Proving Temple's hypothesis for ¹A₁, ³E and ¹E in He₃⁴⁺ beside a charge −1/2 (regular tetrahedron, R = 1.25 bohr)

Two electrons move in the continuum around fixed point charges: He(1), He(2), He(3) and X form a regular tetrahedron of edge R, where R = 1.25. In atomic units Ĥ = h₁ + h₂ + 1/r₁₂, with h = −∇²/2 − 2/r_He(1) − 2/r_He(2) − 2/r_He(3) + (1/2)/r_X. Energies omit the Coulomb energy among the centres, −3·1/1.25 + 3·4/1.25 = 7.2. The point group is C3v, with He(1) at (0.36, 0.63, −0.08), He(2) at (0.36, −0.63, −0.08), He(3) at (−0.72, 0, −0.08) and X at (0, 0, 0.94). In each of the sectors ¹A₁ (totally symmetric), ³E (transforming like x) and ¹E, the levels are E₀ ≤ E₁ ≤ …, with each multiplet counted once. How much repulsion must a bound on E₁ keep for Temple's inequality to bound E₀?

Bounds are rounded outwards (lower ones and ρ down, upper ones up). Gaps and widths come from the printed numbers, and the gaps are rounded up.

For a normalized ψ of K symmetrized correlated Gaussians, λ = ⟨Ĥ⟩ is an upper bound and r = (Ĥ − λ)ψ is the residual. If λ < ρ ≤ E₁, then (Ĥ − E₀)(Ĥ − ρ) ≥ 0, which gives Temple's E₀ ≥ λ − ‖r‖²/(ρ − λ). Even with half its kinetic energy, h is certified to stay above −7.7. So with T the electrons' kinetic energy and any s > 0, Ĥ + c ≥ (T + s)/2 for c = 15.4 + s/2. Dividing the product by Ĥ + c discounts the residual's short wavelengths, and gives the weighted bound E₀ ≥ λ − μ(ρ + c)/(ρ − λ) for a certified μ ≥ 2⟨r|(T + s)⁻¹|r⟩. Both norms are rounded up far enough to cover the rounding of λ.

The states of h below −1.25 are counted by the eigenvalues above 1 of its Birman–Schwinger kernel. Expanding that in 1540 Sturmians, with a bound on the rest, shows that eigenvalue number 14 is at most 0.949, so there are only 13: 5×a₁ + 4×e. Gaussian orbitals |i⟩ approximate those, and 3×a₁ + 3×e more, marked °, allow for correlation. Bounds on their residuals prove h ≥ Σ eᵢ|i⟩⟨i| − 1.25(1 − P), where P projects on all 22. These are the main ones used below, with their radius about the centre of |charge|, their mean inverse distance from each kind of centre (which shows where they sit) and their e:

orbital | √⟨r²⟩ | ⟨1/r_He(1)⟩ | ⟨1/r_X⟩ | e
1a₁ | 0.855 | 1.34 | 0.85 | −5.535
1e | 1.10 | 1.27 | 0.74 | −3.914
2a₁ | 1.49 | 0.77 | 0.77 | −2.590
3a₁ | 2.03 | 0.63 | 0.55 | −2.150
2e | 1.9 | 0.69 | 0.53 | −1.895
3e | 2.4 | 0.54 | 0.45 | −1.608
4e | 2.4 | 0.53 | 0.52 | −1.567
5a₁ | 3.1 | 0.42 | 0.41 | −1.313
5e° | 1.8 | 0.99 | 0.61 | −0.772
7e° | 2.0 | 1.01 | 0.61 | −0.439
8a₁° | 2.2 | 0.90 | 0.67 | −0.335

Without repulsion a configuration has its bare energy, the sum of its e. A state with an electron outside P is only known to lie above −5.535 − 1.25 = −6.785, a ceiling on every bound from these orbitals. Bazley's projection restores part of the repulsion: by Cauchy–Schwarz, 1/r₁₂ is at least the operator that is (Q r₁₂ Q)⁻¹ on a set Q of configurations and 0 elsewhere, so that replacement lowers every level. A bound is set either by an eigenvalue of the matrix inside Q or by something left outside. Q starts from the lowest two configurations. Each later step adds the lowest one outside if that holds the bound down, and otherwise the one that gains most at that step. The first few give a certificate: with their bare energies D on a diagonal and a rounded matrix M ≥ Q r₁₂ Q, completing squares in D + M⁻¹ − x leaves as many negative ones as there are eigenvalues below x. That is done with the exact M⁻¹ and shown rounded, without terms under 0.0005, and rounding M and x can leave it a little below the table's row for the same configurations. The conclusions use each table's last row, and not these short certificates. Each table also shows how far below λ the two bounds on E₀ fall with that ρ, rounded up.

¹A₁ has 8·9/2 (a₁⊗a₁) + 7·8/2 (e⊗e) = 64 configurations. With K = 128 (76 s), λ = −9.9789015, ‖r‖² = 0.140, s = 5, c = 17.9 and μ = 6.37×10⁻⁶.

added to Q | its bare energy | ρ set by | ρ | ρ − λ | Temple gap | weighted gap
nothing |  | 1a₁ 2a₁ | −8.125 | 1.8539015 | 0.0756 | 0.0000336
(1a₁)² | −5.535 − 5.535 = −11.070 | 1a₁ 2a₁ | −8.125 | 1.8539015 | 0.0756 | 0.0000336
1a₁ 2a₁ | −5.535 − 2.590 = −8.125 | (1e)² | −7.828 | 2.1509015 | 0.0651 | 0.0000299
(1e)² | −3.914 − 3.914 = −7.828 | 1a₁ 3a₁ | −7.685 | 2.2939015 | 0.0611 | 0.0000284
1a₁ 3a₁ | −5.535 − 2.150 = −7.685 | Q's matrix | −7.447 | 2.5319015 | 0.0553 | 0.0000263
1a₁ 5a₁ | −5.535 − 1.313 = −6.848 | Q's matrix | −7.429 | 2.5499015 | 0.0550 | 0.0000262
1a₁ 8a₁° | −5.535 − 0.335 = −5.870 | Q's matrix | −7.409 | 2.5699015 | 0.0545 | 0.0000261
all 64 |  | Q's matrix | −7.367 | 2.6119015 | 0.0537 | 0.0000257

Dropping the repulsion already gives ρ > λ. For the first three, with x = −7.448:

rows of M | rows of M⁻¹, to four decimals | diagonal of D + M⁻¹ − x
1.101  −0.027  −0.306 | 0.9733  0.0187  0.2322 | −2.6487
−0.027  1.476  −0.006 | 0.0187  0.6779  0.0076 | 0.0009
−0.306  −0.006  1.283 | 0.2322  0.0076  0.8348 | 0.4548

The quadratic form is about −2.649(v₁ − 0.007v₂ − 0.088v₃)² + 0.475(v₃ + 0.020v₂)² + 0.0008v₂². Outside Q nothing is below 1a₁ 3a₁ at −7.685, so E₁ ≥ −7.685.

³E has 8·7 (a₁⊗e) + 7·6/2 (e⊗e) = 77 configurations. With K = 128 (75 s), λ = −8.702794, ‖r‖² = 0.214, s = 5, c = 17.9 and μ = 2.26×10⁻⁵.

added to Q | its bare energy | ρ set by | ρ | ρ − λ | Temple gap | weighted gap
nothing |  | 1a₁ 2e | −7.430 | 1.272794 | 0.169 | 0.000186
1a₁ 1e | −5.535 − 3.914 = −9.449 | 1a₁ 2e | −7.430 | 1.272794 | 0.169 | 0.000186
1a₁ 2e | −5.535 − 1.895 = −7.430 | 1a₁ 3e | −7.143 | 1.559794 | 0.138 | 0.000156
1a₁ 3e | −5.535 − 1.608 = −7.143 | 1a₁ 4e | −7.102 | 1.600794 | 0.134 | 0.000153
1a₁ 4e | −5.535 − 1.567 = −7.102 | Q's matrix | −6.916 | 1.786794 | 0.120 | 0.000139
1a₁ 5e° | −5.535 − 0.772 = −6.307 | Q's matrix | −6.896 | 1.806794 | 0.119 | 0.000138
1e 2e | −3.914 − 1.895 = −5.809 | Q's matrix | −6.893 | 1.809794 | 0.119 | 0.000138
all 77 |  | Q's matrix | −6.880 | 1.822794 | 0.118 | 0.000137

Dropping the repulsion already gives ρ > λ. For the first three, with x = −6.916:

rows of M | rows of M⁻¹, to four decimals | diagonal of D + M⁻¹ − x
1.488  −0.088  −0.133 | 0.6771  0.0287  0.0373 | −1.8559
−0.088  1.944  0.100 | 0.0287  0.5168  −0.0205 | 0.0028
−0.133  0.100  2.336 | 0.0373  −0.0205  0.4311 | 0.2041

The quadratic form is about −1.856(v₁ − 0.015v₂ − 0.020v₃)² + 0.205(v₃ − 0.097v₂)² + 0.0013v₂². Outside Q nothing is below 1a₁ 4e at −7.102, so E₁ ≥ −7.102.

¹E has 8·7 (a₁⊗e) + 7·8/2 (e⊗e) = 84 configurations. With K = 128 (54 s), λ = −8.306413, ‖r‖² = 0.204, s = 5, c = 17.9 and μ = 6.18×10⁻⁵.

added to Q | its bare energy | ρ set by | ρ | ρ − λ | Temple gap | weighted gap
nothing |  | (1e)² | −7.828 | 0.478413 | 0.427 | 0.001302
1a₁ 1e | −5.535 − 3.914 = −9.449 | (1e)² | −7.828 | 0.478413 | 0.427 | 0.001302
(1e)² | −3.914 − 3.914 = −7.828 | 1a₁ 2e | −7.430 | 0.876413 | 0.233 | 0.000739
1a₁ 2e | −5.535 − 1.895 = −7.430 | 1a₁ 3e | −7.143 | 1.163413 | 0.176 | 0.000572
1a₁ 3e | −5.535 − 1.608 = −7.143 | Q's matrix | −7.112 | 1.194413 | 0.171 | 0.000559
1e 7e° | −3.914 − 0.439 = −4.353 | Q's matrix | −7.104 | 1.202413 | 0.170 | 0.000555
1e 4e | −3.914 − 1.567 = −5.481 | 1a₁ 4e | −7.102 | 1.204413 | 0.170 | 0.000555
all 84 |  | Q's matrix | −7.055 | 1.251413 | 0.164 | 0.000536

Dropping the repulsion already gives ρ > λ. For the first three, with x = −7.113:

rows of M | rows of M⁻¹, to four decimals | diagonal of D + M⁻¹ − x
1.056  −0.216  −0.067 | 0.9831  0.1598  0.0548 | −1.3529
−0.216  1.413  −0.245 | 0.1598  0.7497  0.1014 | 0.0347
−0.067  −0.245  1.917 | 0.0548  0.1014  0.5365 | 0.2195

The quadratic form is about −1.353(v₁ − 0.118v₂ − 0.040v₃)² + 0.222(v₃ + 0.486v₂)² + 0.0011v₂². Outside Q nothing is below 1a₁ 3e at −7.143, so E₁ ≥ −7.143.

Below, E₀ is enclosed by λ and the smallest gap. Separate Ritz calculations bound E₁ from above. The width of E₀'s enclosure is given relative to the ionization energy (the ion's ground energy, from a separate trial function, less this level's upper bound: −5.534 + 9.978 = 4.444 for ¹A₁, −5.534 + 8.702 = 3.168 for ³E, −5.534 + 8.306 = 2.772 for ¹E).

sector | leading configurations of E₀ → E₁ (uncertified) | E₀ | width | E₁ | E₁ − E₀
¹A₁ | (1a₁)² (98%) → 1a₁ 2a₁ (95%) | [−9.9789272, −9.9789015] | 0.00058% | [−7.367, −7.338] | [2.611, 2.641]
³E | 1a₁ 1e (over 99%) → 1a₁ 2e (95%) | [−8.702931, −8.702794] | 0.0043% | [−6.88, −6.843] | [1.822, 1.860]
¹E | 1a₁ 1e (94%) → (1e)² (61%) | [−8.306949, −8.306413] | 0.019% | [−7.055, −7.026] | [1.251, 1.281]

The second Ritz value of ψ's Gaussians, −7.144 in ¹A₁, −6.711 in ³E and −6.968 in ¹E, is above E₁ and would be a false ρ. The lowest triplet is ³E, as the same methods give ³A₁ ≥ −7.468 and ³A₂ ≥ −7.124.